The best shape of cluster for the periodic Anderson model on the zigzag ladder at n = 2

Spin-½ electrons move on an infinite one-dimensional lattice. Each site i also has a second orbital, labelled i′. The bonds are of two types:
  α (first neighbours): j–(j+1), with t = 1
  β (second neighbours): j–(j+2), with t = 0.5
Each site has four bonds.

  H = −Σ_bonds t T_ij + Σ_sites [U₂ d_i′ + ε′ n_i′ − v T_ii′],

with T_ij = Σ_σ (c†_iσ c_jσ + h.c.), n_i = n_i↑ + n_i↓ and d_i = n_i↑ n_i↓. Here U₂ = 8, ε′ = −4 and v = 0.75. There are n = 2 electrons per site, and e is the ground-state energy per site.

Which of these clusters of four sites gives the highest lower bound on e?
  (a) 0 1 3 5
  (b) 0 1 3 4
  (c) 0 1 2 4
  (d) 0 1 2 3

Bounds are rounded outwards (lower ones down, upper ones up). Gaps come from the printed numbers.

Averaging a ground state over the lattice's symmetries keeps its energy and gives equivalent terms equal means. So if a cluster operator h has the same total coefficient, for each type of term, as one cell of H − μ Σ (n_i + n_i′), then e − 2μ = ⟨h⟩, which is at least the lowest level λ of h over all sectors of particle number and Sᶻ. Each bound has its own best μ, and a cluster's means refer to a mixture of the lowest states of h with the right density. A cell has one α bond and one β bond, so with the sites numbered as listed, equal weights are:
cluster | bonds | shape | weight of a bond (α, β) | of a site
(a) | α 12, β 23 34 | path | 1, 1/2 | 1/4
(b) | α 12 34, β 23 | path | 1/2, 1 | 1/4
(c) | α 12 23, β 13 34 | triangle, one dangling site | 1/2, 1/2 | 1/4
(d) | α 12 23 34, β 13 24 | two triangles | 1/3, 1/2 | 1/4

Upper bounds come from trial states. Uncorrelated sites, filled at random so as to minimize just the on-site terms, have energy −4.5. A Hartree–Fock state in a doubled cell (local spins up to 0.49 per orbital, hardly any net spin) gives e ≤ −5.3968. Matrix-product states of bond dimension 16, 40 and 100 give e ≤ −5.4060, −5.4132 and −5.4164. A gap is the distance from a lower bound to −5.4164, relative to the energy −4.5 + 5.4164 = 0.9164 gained over the uncorrelated sites.

Each bound is at its best μ. N lists the particle numbers in one optimal mixture, with uncertified probabilities.
cluster | equal weights | optimized weights | gap | N | seconds
(a) | −6.6544 | −6.3494 | 102% | 8 (0.99), others (0.01) | 110
(b) | −6.3370 | −6.3351 | 100% | 8 | 8
(c) | −6.0138 | −5.7264 | 34% | 8 | 31
(d) | −5.7026 | −5.5735 | 17% | 8 | 10

Cluster (d) is best either way. Here a cluster with more bonds always gives the better optimized bound. Reweighting helps (a) most, by 0.3050.

The weights of (a), at μ = 0, round to
  h = −0.08 T_11′ − 0.67 T_22′ − T_12 − 0.5 T_23 + 0.83 d_1′ + 7.13 d_2′ + 0.04 d_3′ − 0.42 n_1′ − 3.56 n_2′ − 0.02 n_3′.
With 0, 1, 2, … electrons the lowest levels are about 0.00, −3.69, −4.99, −5.90, −6.324, −6.344, −6.352, −6.352, −6.352, −6.352, −6.352, −6.344, −6.324, −5.91, −5.00, −3.70, 0.00. The proved minimum gives e ≥ −6.3517. A separate certificate, not shown, has less rounded coefficients, and its own minimum over all particle numbers gives −6.3494.

The weights of (c), at μ = 1.1, round to
  h = −0.12 T_11′ − 0.3 T_22′ − 0.33 T_33′ − 0.47 T_12 − 0.53 T_23 − 0.44 T_13 − 0.06 T_34 + 1.29 d_1′ + 3.15 d_2′ + 3.54 d_3′ + 0.02 d_4′ − 0.84 n_1′ − 2.02 n_2′ − 2.23 n_3′ − 0.01 n_4′ − 0.36 n_1 − 0.4 n_2 − 0.34 n_3.
The levels are about 0.00, −2.30, −4.39, −5.79, −7.02, −7.85, −7.914, −7.924, −7.927, −7.927, −7.917, −7.888, −7.74, −7.46, −6.98, −5.78, −4.40. The proved minimum gives e ≥ −7.9275 + 1.1 × 2 = −5.7275. A separate certificate with less rounded coefficients gives −5.7264.

For (d), at μ = 0.69, h is the sum over rows of the coefficient times the average of the operators.
operators | equal share | mean at equal shares (uncertified) | optimized coefficient, rounded
T_ii′, total −0.75:
  T_11′, T_44′ | 1/2 | 0.40 | −0.08
  T_22′, T_33′ | 1/2 | 0.30 | −0.67
T_ij on α bonds, total −1:
  T_12, T_34 | 2/3 | 1.37 | −0.54
  T_23 | 1/3 | 1.15 | −0.46
d_i′, total 8:
  d_1′, d_4′ | 1/2 | 0.02 | 0.77
  d_2′, d_3′ | 1/2 | 0.01 | 7.23
n_i′, total −4.69:
  n_1′, n_4′ | 1/2 | 1.01 | −0.4
  n_2′, n_3′ | 1/2 | 0.99 | −4.29
n_i, total −0.69:
  n_1, n_4 | 1/2 | 1.28 | −0.04
  n_2, n_3 | 1/2 | 0.71 | −0.65
The terms that leave no choice add −0.5(T_13 + T_24)/2.
The levels are about 0.00, −2.23, −4.43, −5.56, −6.49, −6.70, −6.90, −6.939, −6.954, −6.943, −6.80, −6.61, −6.42, −6.12, −5.83, −4.31, −2.76. The proved minimum gives e ≥ −6.9536 + 0.69 × 2 = −5.5736. A separate certificate with less rounded coefficients gives −5.5735. Equal weights let ⟨n_1⟩ exceed ⟨n_2⟩ by 0.57, and the optimum brings both to about 0.99.

The gap 0.1571 of (d) splits among the terms of H by the difference of their uncertified means:
term | coefficient per site | mean in the bound | in the best trial state | part of the gap
T_ii′ | −0.75 | 0.4752 | 0.4761 | −0.001
T_ij on α bonds | −1 | 1.1760 | 1.1525 | 0.024
T_ij on β bonds | −0.5 | 0.3898 | 0.1178 | 0.136
d_i′ | 8 | 0.0230 | 0.0223 | −0.006
n_i′ | −4 | 1.0075 | 1.0066 | 0.004

Two shapes can share H, each adding its own λ. Pairing (d) with (c) gains nothing at this precision. No other pair was tried.

Result: −5.5735 ≤ e ≤ −5.4164, a gap of 17%. The lower bound comes from the separate certificate for cluster (d). The best mean-field energy found, −5.3968, is too high by 0.0196 to 0.1767.

With U₂ set to zero, the optimized bounds become (a) −8.3998, (b) −8.3872, (c) −8.3713 and (d) −8.3659, so the lead is unchanged.